A gap by homotopy, when a simple bound is too crude: one C–N π bond and one N=N bond of the cation [CH2+]N=NO

The cation CH₃N₂O⁺ (SMILES [CH2+]N=NO, with its heavy atoms numbered from the left). Its heavy atoms lie in the xy plane. Bond lengths in Å: C–N2 1.23; N2–N3 1.18. We keep 6 electrons in 6 localized RHF/cc-pVDZ orbitals, and freeze the other 24. Filled in the mean field: 1 = σ(N2–N3), 2 = πz(N2–N3), 3 = π(C–N2). Empty: 4 = π*(C–N2), 5 = πz*(N2–N3), 6 = σ*(N2–N3).
H = Σ h_pq E_pq + ½ Σ (pq|rs) (E_pq E_rs − δ_qr E_ps), where E_pq = a†_p↑ a_q↑ + a†_p↓ a_q↓. It is defined by these rounded integrals, in millihartree, with h_pq = h_qp and (pq|rs) = (qp|rs) = (rs|pq). Any others are small, and are set to zero.
h11 = −4632, h22 = −3534, h33 = −3248, h44 = −2494, h55 = −2922, h66 = −2945, h13 = 29, h14 = 70, h16 = −238, h25 = −277, h34 = 603, h36 = −1, h46 = 6
(11|11) = 901, (11|22) = 635, (11|33) = 499, (11|44) = 415, (11|55) = 593, (11|66) = 818, (22|22) = 574, (22|33) = 465, (22|44) = 394, (22|55) = 538, (22|66) = 615, (33|33) = 556, (33|44) = 498, (33|55) = 408, (33|66) = 486, (44|44) = 527, (44|55) = 357, (44|66) = 411, (55|55) = 573, (55|66) = 614, (66|66) = 813
(12|12) = 82, (13|13) = 38, (14|14) = 23, (15|15) = 28, (16|16) = 183, (23|23) = 17, (24|24) = 9, (25|25) = 157, (26|26) = 38, (34|34) = 138, (35|35) = 10, (36|36) = 23, (45|45) = 8, (46|46) = 21, (56|56) = 47
(11|13) = −7, (11|14) = −26, (11|16) = 9, (11|25) = 11, (11|34) = −160, (11|36) = −3, (11|46) = −10, (22|13) = −3, (22|14) = −14, (22|16) = 34, (22|25) = 44, (22|34) = −120, (22|36) = 1, (22|46) = −9, (33|13) = −1, (33|14) = −3, (33|16) = 99, (33|25) = 112, (33|34) = −81, (33|36) = 3, (33|46) = −10, (44|13) = 6, (44|14) = −1, (44|16) = 73, (44|25) = 84, (44|34) = 9, (44|36) = 5, (44|46) = −11, (55|13) = −3, (55|14) = −12, (55|16) = −31, (55|25) = −35, (55|34) = −99, (55|36) = −1, (55|46) = −2, (66|13) = −4, (66|14) = −23, (66|16) = −15, (66|25) = −9, (66|34) = −151, (66|36) = −2, (66|46) = −7
(12|15) = 2, (12|23) = −4, (12|26) = 12, (12|35) = −2, (12|45) = −3, (12|56) = 55, (13|14) = −26, (13|16) = −2, (13|25) = −1, (13|34) = 8, (13|36) = 24, (13|46) = −25, (14|16) = −1, (14|34) = 7, (14|36) = −20, (14|46) = 19, (15|23) = −1, (15|24) = −1, (15|26) = 31, (15|35) = −2, (15|45) = 2, (15|56) = −5, (16|25) = 130, (16|34) = −49, (16|36) = 1, (16|46) = −11, (23|24) = −10, (23|26) = −1, (23|35) = 11, (23|45) = −9, (23|56) = −2, (24|26) = −2, (24|35) = −8, (24|45) = 5, (25|34) = −39, (25|36) = 3, (25|46) = −9, (26|35) = −2, (26|45) = 1, (26|56) = 1, (34|36) = 2, (34|46) = 2, (35|45) = −7, (35|56) = −1, (36|46) = −20, (45|56) = −3

The aim is a proved window on the lowest singlet level of one symmetry, starting from an operator below H whose levels can be written down. The exact low levels and their states were computed first, by diagonalization. No proof relies on them, but they were used to pose the problem, and help to choose the symmetry, where to start, which bounds to try or keep and when to stop. A ket such as |22ud00⟩ is the normalized, spin-adapted configuration with those occupations n1, n2, …, where u and d are single electrons that raise and lower the running spin by ½ (Condon–Shortley phases, creators in orbital order). Numbers are shown rounded, so 0.00 need not be exactly zero, and bounds are rounded outwards. Any number whose inputs aren't all shown comes from unrounded values, and a list of the lowest or largest may stop within a tie.

Setting up
Every term of H conserves the parity of n2 + n5. E₁ ≤ E₂ ≤ … are the levels of H on the 95 singlet configurations of 6 electrons with n2 + n5 even.
Measure energies from ⟨222000|H|222000⟩ = 2h11 + 2h22 + 2h33 + (11|11) + (22|22) + (33|33) + 4(11|22) + 4(11|33) + 4(22|33) − 2(12|12) − 2(13|13) − 2(23|23) = −2·4632 − 2·3534 − 2·3248 + 901 + 574 + 556 + 4·635 + 4·499 + 4·465 − 2·82 − 2·38 − 2·17 = −14675. The mean field of |222000⟩, F_pq = h_pq + Σ_r n_r [(pq|rr) − ½(pr|rq)], has F11 = −1583, F22 = −859, F33 = −819, F44 = −50, F55 = −39, F66 = 649, F13 = 19 and F46 = −51, with the rest at most 2 in size.
The lowest diagonal energies:
  |222000⟩ at 0
  ⟨22ud00|H|22ud00⟩ = F44 − F33 − (33|44) + 2(34|34) = −50 + 819 − 498 + 2·138 = 547 (π → π*)
  ⟨2u20d0|H|2u20d0⟩ = F55 − F22 − (22|55) + 2(25|25) = −39 + 859 − 538 + 2·157 = 596 (πz → πz*)
  |2udud0⟩ at 755, |220200⟩ at 905

A trial state for E₁
Let ψ be the normalized lowest state in a trial space of selected configurations, with the mean μ (an upper bound), the residual r = (H − μ)ψ and the variance σ² = |r|². Select |222000⟩. Then μ = 0.0 and σ² = 148600. Adding a configuration f, with residual r and Δ = H_ff − μ, should lower μ by the second-order gain √(Δ²/4 + r²) − Δ/2 ≈ r²/Δ. Each addition cancels its share of σ², but brings new residuals.
Candidates to add:
  |220200⟩ (π² → π*²): r = 138, Δ = 905, gain 21, share 13%
  |2uudd0⟩: r = −53.7, Δ = 1019, gain 2.8, share 2%
  |2udud0⟩: r = 47, Δ = 755, gain 2.9, share 1%
  |202020⟩ (πz² → πz*²): r = 157, Δ = 949, gain 25, share 17%
  |uu20dd⟩ (σ πz → πz* σ*): r = 171, Δ = 2217, gain 13, share 20%
  |ud20ud⟩: r = −161, Δ = 2069, gain 12, share 17%
  |022002⟩ (σ² → σ*²): r = 183, Δ = 3272, gain 10, share 23%
Add all but |2uudd0⟩ and |2udud0⟩, the best five of these for μ. Then μ = −70.48 and σ² = 20100. If the first level is E and the second is at least β > μ, then ⟨(H − E)(H − β)⟩ ≥ 0 gives Temple's bound E ≥ μ − σ²/(β − μ), whose last term is the loss.

Dropping every square
For any occupations ν, put ρ_pp = n_p − ν_p and, for p < q, ρ_pq = E_pq + E_qp. With a and b running over these pairs, H = c + Σ u_a ρ_a + W, where W = ½ Σ (a|b) ρ_a ρ_b and u_pq = h_pq + Σ_r [ν_r (pq|rr) − ½(pr|rq)]. Any part of W with a positive definite matrix is a sum of squares and can be dropped, as in Onsager's argument.
Take ν from |222000⟩, so that u_pq = F_pq + ½ Σ_r (ν_r − 1)(pr|rq):
  u11 = −1583 + ½(901 + 82 + 38 − 23 − 28 − 183) = −1189.5
  u22 = −859 + ½(82 + 574 + 17 − 9 − 157 − 38) = −624.5
  u33 = −819 + ½(38 + 17 + 556 − 138 − 10 − 23) = −599
  u44 = −50 + ½(23 + 9 + 138 − 527 − 8 − 21) = −243
  u55 = −39 + ½(28 + 157 + 10 − 8 − 573 − 47) = −255.5
  u66 = 649 + ½(183 + 38 + 23 − 21 − 47 − 813) = 330.5
  u16 = 1 + ½(9 + 12 + 24 − 19 + 5 + 15) = 24
  u25 = 0 + ½(2 + 44 + 11 − 5 + 35 − 1) = 43
  u34 = −2 + ½(−26 − 10 − 81 − 9 + 7 + 20) = −51.5
  u13 = 10, u14 = −2, u36 = 1.5, u46 = −41
There W has the mean ½ Σ (pq|pq)⟨ρ_pq²⟩ = 23 + 28 + 183 + 9 + 157 + 38 + 138 + 10 + 23 = 609, so c = −609. The matrix (a|b) is positive definite, by an exact check, so W ≥ 0. That leaves the one-electron operator 4217 + Σ u_pq E_pq. Rotating the orbitals within each symmetry to diagonalize u turns its diagonal into −1190.0, −629.4, −606.2, −238.6, −250.6 and 333.8. The lowest fillings in this sector:
  222000, one singlet: 4217 − 2·1190.05 − 2·629.4 − 2·606.2 = −634.3
  221100, one singlet: −634.3 + 606.16 − 238.62 = −266.8
  212010, one singlet: −634.3 + 629.44 − 250.56 = −255.4
  220020, one singlet: −634.3 + 2·606.2 − 2·250.6 = 76.9
  220200, one singlet: −634.3 + 2·606.16 − 2·238.6 = 100.8
So E₁ ≥ −635, E₂ ≥ −267, E₃ ≥ −256 and E₄ ≥ 76. With β = −267, which isn't above μ, there's no bound yet.

Putting the squares back gradually
Call that one-electron operator B. As V = H − B ≥ 0, every level of H(s) = B + sV rises with s. So start from a level of B that is high enough, and raise s, so that the level below rises towards it. A lower bound on that level there holds for all larger s, which leaves one level fewer to follow (Goerisch's and Plum's homotopy).
The eigenvalues θ₁ ≤ θ₂ ≤ … of H in a trial space of selected configurations (Ritz values) bound the levels from above. Their unit vectors φ_k, with the largest coefficient positive, have residuals r_k = (H − θ_k)φ_k outside that space. Lehmann's bound is Temple's for m states at once. If level m + 1 is at least β > θ_m, then levels 1 to m are at least the eigenvalues, in order, of the matrix L_kl = θ_k δ_kl − r_k·r_l/√((β − θ_k)(β − θ_l)). For every s, select the 64 configurations with at most three electrons moved from |222000⟩. Each bound is L's top eigenvalue. At each stage, scan all the remaining s up to 1, in steps of 0.02, and take the one with the highest bound plus 15s, which favours long steps. The rows show that s, up to two others near it and the one nearest the estimate. The homotopy was run from each of B's levels 3 to 8, in each of three trial spaces. The run below was picked, among those of at most four stages that raise s at least twice, for a wide gap at a low cost. A run with more stages reached β = 49 (computed).
At s = 0, θ₃ = −255 belongs to 0.95|2u20d0⟩ + 0.17|2uudd0⟩ + …, in which ⟨V⟩ = 916. So it should reach β = 76 near s = 331/916 = 0.36. From the scan:
  s = 0.24: θ₃ = −40.1, L33 = −40.1 − 242/116 = −42.2, level 3 ≥ −43
  s = 0.28: θ₃ = −6.5, L33 = −6.52 − 250/82.5 = −9.6, level 3 ≥ −10
  s = 0.36: θ₃ = 58.7, L33 = 58.7 − 303/17.3 = 41.2, level 3 ≥ 41
Take s = 0.36, so E₃ ≥ 41.
At s = 0.36, θ₂ = 13 belongs to 0.85|22ud00⟩ + 0.51|2u20d0⟩ + …, in which ⟨V⟩ = 717. So it should reach β = 41 near s = 0.36 + 28/717 = 0.40. From the scan:
  s = 0.36: θ₂ = 12.6, L22 = 12.65 − 44.9/28.35 = 11.1, level 2 ≥ 11
  s = 0.38: θ₂ = 26.9, L22 = 26.9 − 53.6/14.1 = 23.1, level 2 ≥ 23
  s = 0.4: θ₂ = 41.1, too far
Take s = 0.38, so E₂ ≥ 23.

Closing the window on E₁
With β = 23, E₁ ≥ −70.48 − 20100/93.5 = −286. From here, aim for a window of at most 10 on E₁.

Improving the trial state for E₁
The largest |r| are 65 on |u2du0d⟩, 52 on |002022⟩ and 41 on |200220⟩. Totals above each cut:
  above 20: 13 configurations, gain 9.1, share 88%
  above 10: 21 configurations, gain 10, share 97%
  above 5: 32 configurations, gain 11, share 99.5%
  above 2: 44 configurations, gain 11, share 99.91%
This step's goal is to bring the window on E₁ below 9.2. Of the cuts on |r| that were tried (50, 30, 20, 10 and 5), take the highest that meets the goal. Add all above 10, and then any whose new residuals are above it, which takes the trial space from six to 30 configurations. Then μ = −80.2 and σ² = 653. So E₁ ≥ −80.198 − 653/103 = −86.6.

Result
So E₁ lies in [−86.6, −80.1], a window of 6.5. Diagonalization gives E₁ = −80.49 and E₂ = 425 (computed).

A second case: 4 electrons in 4 orbitals of the cation [CH2+]N=NO with its N2–N3 bond stretched to 2.45 Å

The cation CH₃N₂O⁺ (SMILES [CH2+]N=NO, with its heavy atoms numbered from the left), with its N2–N3 bond stretched from 1.18 to 2.45 Å. Bond lengths in Å: C–N2 1.23. We keep 4 electrons in 4 localized RHF/6-31G* orbitals, and freeze the other 26. Filled in the mean field: 1 = σ(C–N2), 2 = p(N3). Empty: 3 = p(N2), 4 = σ*(C–N2).
Now H has these integrals:
h11 = −2730, h22 = −1623, h33 = −1771, h44 = −1130, h14 = 108, h23 = −54
(11|11) = 878, (11|22) = 191, (11|33) = 595, (11|44) = 745, (22|22) = 649, (22|33) = 247, (22|44) = 190, (33|33) = 658, (33|44) = 556, (44|44) = 697
(12|12) = 2, (13|13) = 44, (14|14) = 157, (23|23) = 40, (24|24) = 1, (34|34) = 35
(11|14) = −65, (11|23) = 80, (22|14) = −22, (22|23) = −97, (33|14) = −126, (33|23) = 81, (44|14) = −36, (44|23) = 72
(12|13) = 9, (12|24) = −1, (12|34) = −7, (13|24) = −6, (13|34) = −35, (14|23) = −20, (24|34) = 6

The aim is a proved window on the lowest singlet level of one symmetry, starting from an operator below H whose levels can be written down. Again the exact levels and states were used to pose the problem, and help to choose the symmetry, where to start, which bounds to try or keep and when to stop.

Setting up
Every term of H conserves the parity of n2 + n3. E₁ ≤ E₂ ≤ … are the levels of H on the 12 singlet configurations of 4 electrons with n2 + n3 even.
Measure energies from ⟨2200|H|2200⟩ = 2h11 + 2h22 + (11|11) + (22|22) + 4(11|22) − 2(12|12) = −2·2730 − 2·1623 + 878 + 649 + 4·191 − 2·2 = −6419. The mean field of |2200⟩ has F11 = −1472, F22 = −594, F33 = −171 and F44 = 582.
The lowest diagonal energies:
  |2200⟩ at 0
  ⟨2ud0|H|2ud0⟩ = F33 − F22 − (22|33) + 2(23|23) = −171 + 594 − 247 + 2·40 = 256 (p(N3) → p(N2))
  ⟨2020|H|2020⟩ = 2F33 − 2F22 + (22|22) + (33|33) − 4(22|33) + 2(23|23) = −2·171 + 2·594 + 649 + 658 − 4·247 + 2·40 = 1245 (p(N3)² → p(N2)²)
  |udud⟩ at 1605
  ⟨u20d|H|u20d⟩ = F44 − F11 − (11|44) + 2(14|14) = 582 + 1472 − 745 + 2·157 = 1623 (σ → σ*)
  |uudd⟩ at 1773

A trial state for E₁
Select |2200⟩. Then μ = 0.0 and σ² = 29450.
Candidates to add:
  |2020⟩: r = 40, Δ = 1245, gain 1.3, share 5%
  |udud⟩: r = 26, Δ = 1605, gain 0.42, share 2%
  |0220⟩: r = 44, Δ = 1846, gain 1.0, share 7%
  |0202⟩ (σ² → σ*²): r = 157, Δ = 3017, gain 8.1, share 84%
Add |2020⟩ and |0202⟩, the best two of these for μ. Then μ = −9.4 and σ² = 3050. Choosing by share gives μ = −9.1, σ² = 2780.

Dropping every square
Take ν from |2200⟩, so that u_pq = F_pq + ½ Σ_r (ν_r − 1)(pr|rq):
  u11 = −1472 + ½(878 + 2 − 44 − 157) = −1132.5
  u22 = −594 + ½(2 + 649 − 40 − 1) = −289
  u33 = −171 + ½(44 + 40 − 658 − 35) = −475.5
  u44 = 582 + ½(157 + 1 − 35 − 697) = 295
  u23 = 0 + ½(9 − 97 − 81 − 6) = −87.5
  u14 = 2.5
There W has the mean ½ Σ (pq|pq)⟨ρ_pq²⟩ = 44 + 157 + 40 + 1 = 242, so c = −242. The rounded matrix (a|b) is positive definite, by an exact check, once 0.5 is added to each (pq|pq) with p < q. As ρ_pq² ≤ 4, this shows that W ≥ −½·0.5·4·6 = −6. That leaves the one-electron operator 2595 + Σ u_pq E_pq. Rotating the orbitals within each symmetry to diagonalize u turns its diagonal into −1132.5, −254.4, −510.1 and 295.0. The lowest fillings in this sector:
  2020, one singlet: 2595 − 2·1132.504 − 2·510.124 = −690.3
  2110, one singlet: −690.26 − 254.38 + 510.1 = −434.5
  2200, one singlet: −690.3 − 2·254.38 + 2·510.12 = −178.8
  1021, one singlet: −690.26 + 1132.504 + 295.004 = 737.25
  2002, one singlet: −690.26 + 2·510.12 + 2·295.0 = 920.0
So E₁ ≥ −691, E₂ ≥ −435, E₃ ≥ −179 and E₄ ≥ 737. With β = −435, which isn't above μ, there's no bound yet.

Putting the squares back gradually
For every s, select the 11 configurations with at most three electrons moved from |2200⟩. The homotopy was run from each of B's levels 3 to 8, in each of two trial spaces. The run below was picked, among those of at most four stages that raise s at least twice, for a wide gap at a low cost.
At s = 0, θ₃ = −179 belongs to 0.86|2200⟩ − 0.48|2ud0⟩ + …, in which ⟨V⟩ = 238. So it should reach β = 737 near s = 916/238 = 3.85. From the scan:
  s = 0.6: θ₃ = 502.6, L33 = 502.6 − 6240/234 = 475.9, level 3 ≥ 475
  s = 0.68: θ₃ = 655.5, L33 = 655.5 − 7560/81.5 = 562.7, level 3 ≥ 562
  s = 0.7: θ₃ = 693.7, L33 = 693.7 − 7890/43.3 = 511.5, level 3 ≥ 511
  s = 1: θ₃ = 1264.3, too far
Take s = 0.68, so E₃ ≥ 562.
At s = 0.68, θ₂ = 19 belongs to 0.90|2ud0⟩ − 0.40|2200⟩ + …, in which ⟨V⟩ = 434. So it should reach β = 562 near s = 0.68 + 543/434 = 1.93. From the scan:
  s = 0.88: θ₂ = 115.3, L22 = 115.3 − 1390/447 = 112.2, level 2 ≥ 112
  s = 0.92: θ₂ = 136.1, L22 = 136.1 − 1630/426 = 132.3, level 2 ≥ 132
  s = 1: θ₂ = 178.6, L22 = 178.6 − 2150/383 = 173.0, level 2 ≥ 173
Take s = 1, so E₂ ≥ 173.

Closing the window on E₁
With β = 173, E₁ ≥ −9.4 − 3050/182 = −26.2. From here, aim for a window of at most 1 on E₁.

Improving the trial state for E₁
The largest |r| are 42 on |0220⟩, 25 on |udud⟩ and 21 on |uudd⟩. Totals above each cut:
  above 30: one configuration, gain 0.95, share 58%
  above 20: three configurations, gain 1.6, share 94%
  above 5: six configurations, gain 1.9, share 99.8%
  above 0.5: eight configurations, gain 1.9, share 99.998%
This step's goal is to bring the window on E₁ below 0.92. Of the cuts on |r| that were tried (30, 20, 10 and 5), take the highest that meets the goal. Add all above 10, and then any whose new residuals are above it, which takes the trial space from three to eight configurations. Then μ = −11.54 and σ² = 138. So E₁ ≥ −11.538 − 138/185 = −12.29.

Result
So E₁ lies in [−12.29, −11.53], a window of 0.76. Diagonalization gives E₁ = −11.583 and E₂ = 178 (computed).